Replacing the long-range repulsion in a C₁₂H₁₀ hydrocarbon with one square and one hexagon by a short-range lower bound

The molecule is C₁₂H₁₀, with the SMILES C=Cc1ccc(C2=CC=C2)cc1. Its 12 carbons, numbered in that order, have one π orbital each, and the 13 bonds are 1–2–…–10, 11–12, 3–12, 6–11 and 7–10. The Hamiltonian is H = −t Σ hᵢⱼ + U Σ nᵢ↑nᵢ↓ + Σ Vᵢⱼ(nᵢ − 1)(nⱼ − 1), where hᵢⱼ = Σσ (c†ᵢσ cⱼσ + h.c.) hops along a bond. Here t = 2.4 eV and U = 8 eV. The geometry is idealized as flat, with bonds of 1.4 Å, regular rings, radial bonds from the rings and 120° angles in the chains; 1–2–3–12 and 5–6–7–10 are trans. The last sum has each pair of atoms once. At r Å apart, Vᵢⱼ is the screened form U/(2√(1 + 0.6117r²)) rounded to 0.01 eV, which at the shortest distances gives 2.70 eV at 1.40 Å, 2.17 eV at 1.98 Å and 1.87 eV at 2.42 Å.

E₀ is the lowest energy of this finite Pariser–Parr–Pople model with 12 π electrons. How much of the repulsion can a short-range model keep, while staying below it as an operator?

Bounds are rounded outwards (lower ones down, upper ones up), and the uniform repulsion W is rounded down. Errors come from the printed numbers.

Up to one-body terms the repulsion is ½Σᵢⱼ Vᵢⱼnᵢnⱼ, with Vᵢᵢ = U. Some of its rows are:
atom 1: 8.00, 2.70, 1.87, 1.66, 1.16, 0.98, 0.78, 0.69, 0.60, 0.66, 1.02, 1.31
atom 2: 2.70, 8.00, 2.70, 1.87, 1.31, 1.16, 0.89, 0.75, 0.67, 0.75, 1.31, 1.87
atom 3: 1.87, 2.70, 8.00, 2.70, 1.87, 1.66, 1.16, 0.94, 0.81, 0.94, 1.87, 2.70
atom 4: 1.66, 1.87, 2.70, 8.00, 2.70, 1.87, 1.31, 1.09, 0.89, 0.99, 1.66, 1.87
atom 5: 1.16, 1.31, 1.87, 2.70, 8.00, 2.70, 1.87, 1.53, 1.15, 1.28, 1.87, 1.66
atom 6: 0.98, 1.16, 1.66, 1.87, 2.70, 8.00, 2.70, 1.77, 1.42, 1.77, 2.70, 1.87

Put xᵢ = nᵢ − 1, so that Σxᵢ = 0; all eigenvalues below are on such neutral vectors. If V − W is positive semidefinite on them, dropping ½x·(V − W)x can only lower the energy. This is Onsager's argument, and it leaves the repulsion W and a one-body potential. The simpler model's ground state, tried in the full H, also gives an upper bound. A uniform on-site W can be as large as V's least eigenvalue, 4.579 eV, whose charge pattern is (0.07, −0.13, 0.32, −0.26, 0.31, −0.50, 0.42, −0.23, 0.17, −0.23, 0.30, −0.24). With W = 4.57 eV, the dropped term's mean in H's numerical ground state is spread over V's eigenvectors as follows.

eigenvalue v | ⟨x²⟩ along it | ½(v − 4.57)⟨x²⟩
4.579 | 0.5747 | 0.003
4.707 | 0.5046 | 0.035
4.905 | 0.4632 | 0.078
5.063 | 0.4768 | 0.118
5.224 | 0.4293 | 0.140
5.619 | 0.3398 | 0.178
5.802 | 0.2489 | 0.153
6.469 | 0.2214 | 0.210
7.234 | 0.2074 | 0.276
8.588 | 0.0930 | 0.187
12.148 | 0.0464 | 0.176

A small semidefinite program then chooses, for each of three ranges, a W that is positive semidefinite on neutral vectors and makes that mean nearly least, and V − W ⪰ 0 is checked exactly after rounding. The longest-ranged W is not shown. The table has each entry where some W isn't 0.

atom or pair | V | W on-site | W up to one bond
1 | 8.00 | 5.94 | 6.59
2 | 8.00 | 4.30 | 5.88
3 | 8.00 | 4.53 | 5.24
4 | 8.00 | 4.22 | 5.76
5 | 8.00 | 5.28 | 5.80
6 | 8.00 | 3.77 | 5.20
7 | 8.00 | 5.02 | 5.13
8 | 8.00 | 4.02 | 5.38
9 | 8.00 | 5.46 | 6.01
10 | 8.00 | 4.04 | 5.80
11 | 8.00 | 5.17 | 5.71
12 | 8.00 | 4.51 | 5.71
1–2 | 2.70 | 0 | 1.10
2–3 | 2.70 | 0 | 0.40
3–4 | 2.70 | 0 | 0.44
3–12 | 2.70 | 0 | 0.46
4–5 | 2.70 | 0 | 0.78
5–6 | 2.70 | 0 | 0.46
6–7 | 2.70 | 0 | 0.39
6–11 | 2.70 | 0 | 0.43
7–8 | 2.70 | 0 | 0.16
7–10 | 2.70 | 0 | 0.32
8–9 | 2.70 | 0 | 0.51
9–10 | 2.70 | 0 | 0.73
11–12 | 2.70 | 0 | 0.77

Each interacting model's energy is certified by Barta's inequality in Lieb's cone of spin-reflection-positive states, in about 8.4 s. The best determinant found, which breaks spin symmetry with |n↑ − n↓| up to 0.68, gives −21.361 eV, which is 2.059 eV above the last row's upper bound. Errors are measured from that bound, as shares of this correlation energy.

W | largest eigenvalue of V − W | dropped term's mean in H's state | Σ⟨nᵢ↑nᵢ↓⟩ in the simpler model | E₀ ≥ | E₀ ≤ | lower bound's error
none (Hartree) | 12.15 | 9.792 | degenerate | −35.955 | – | 609%
uniform on-site | 7.58 | 1.554 | 1.96 | −25.089 | −23.291 | 81%
on-site | 7.53 | 1.370 | 1.93 | −24.893 | −23.305 | 72%
up to one bond | 5.48 | 0.533 | 1.86 | −23.976 | −23.396 | 27%
up to two bonds | 3.40 | 0.277 | 1.83 | −23.706 | −23.410 | 14%
all of V | 0.00 | 0.000 | 1.80 | −23.421 | −23.420 | –

Cutting V off in the fluctuations x, while keeping the one-body potential, isn't safe. Taking U alone or U and the bonds' Vᵢⱼ as W leaves least eigenvalues of −3.42 and −4.10 eV in V − W, and gives energies of about −19.328 and −23.220 eV, both above E₀.